Ground state of 3 logarithmic charges on the half-line x > −6 beside 2 fixed charges

3 classical unit charges move on the half-line x > −6, with the pair energy −ln|x − x′|. Each also has the energy U(x) = x − 3 ln|x + 6| − (3/2) ln|x|, from a uniform field, a charge 3 fixed at −6 and a charge 3/2 fixed at 0. Find the lowest energy E₀, and how many charges lie on each side of 0.

Bounds, including the cost of any other n, are rounded outwards (lower ones down, upper ones up). Gaps come from the printed bounds.

With the order fixed, and the number n of charges left of 0, every term is convex, so the energy lies above its tangent plane and a stationary point is that sector's minimum. Following Stieltjes, let y = Π(x − x_i). The force on x_i from the other mobile charges is y″/(2y′), and must equal U′ = 1 − 3/(x + 6) − (3/2)/x. So (x² + 6x)y″ + (−2x² − 3x + 18)y′ vanishes at all 3 zeros of y, and is a multiple of y. The leading power fixes the factor as −6x + λ, with λ still free.

Moving −6xy to the left leaves a tridiagonal eigenvalue problem for λ:
1 ↦ 6x
x ↦ 4x² − 3x + 18
x² ↦ 2x³ − 4x² + 48x
x³ ↦ −3x³ + 90x²
The leading minors of λ minus this matrix, by the three-term recursion, are
λ
λ² + 3λ − 108
λ³ + 7λ² − 288λ − 432
λ⁴ + 10λ³ − 447λ² − 1836λ + 18144

The last has 4 real roots. Each gives a y with a different n, as isolating its zeros in interval arithmetic shows, so every sector is covered. Σx and E use the unrounded zeros.
λ | Σx | zeros | n | E, at least
−24.093 | 10.546 | 1.165, 3.124, 6.257 | 0 | −17.6431
−8.597 | 2.798 | −4.163, 1.926, 5.036 | 1 | −23.1470
4.933 | −3.967 | −4.568, −3.014, 3.615 | 2 | −25.411492
17.756 | −10.378 | −4.796, −3.576, −2.007 | 3 | −24.7289
Each sector attains its E, so −25.411492 ≤ E₀ ≤ −25.411491, with n = 2. Any other n costs at least 0.68 more. For n = 2, y ≈ x³ + 3.967x² − 13.64x − 49.77.

Cluster bounds, for comparison. Averaging over all subsets of m charges, E is 6/(m(m − 1)) times the mean energy of a subset in the weaker field tU, with t = (m − 1)/2. The same equation gives a subset's minimum. The last column is the gap per pair, relative to the unit coupling.
m | t | best positions | minimum | factor | lower bound | gap
2 | 1/2 | −4.15, 3.531 | −8.66637 | 3 | −26.000 | 20%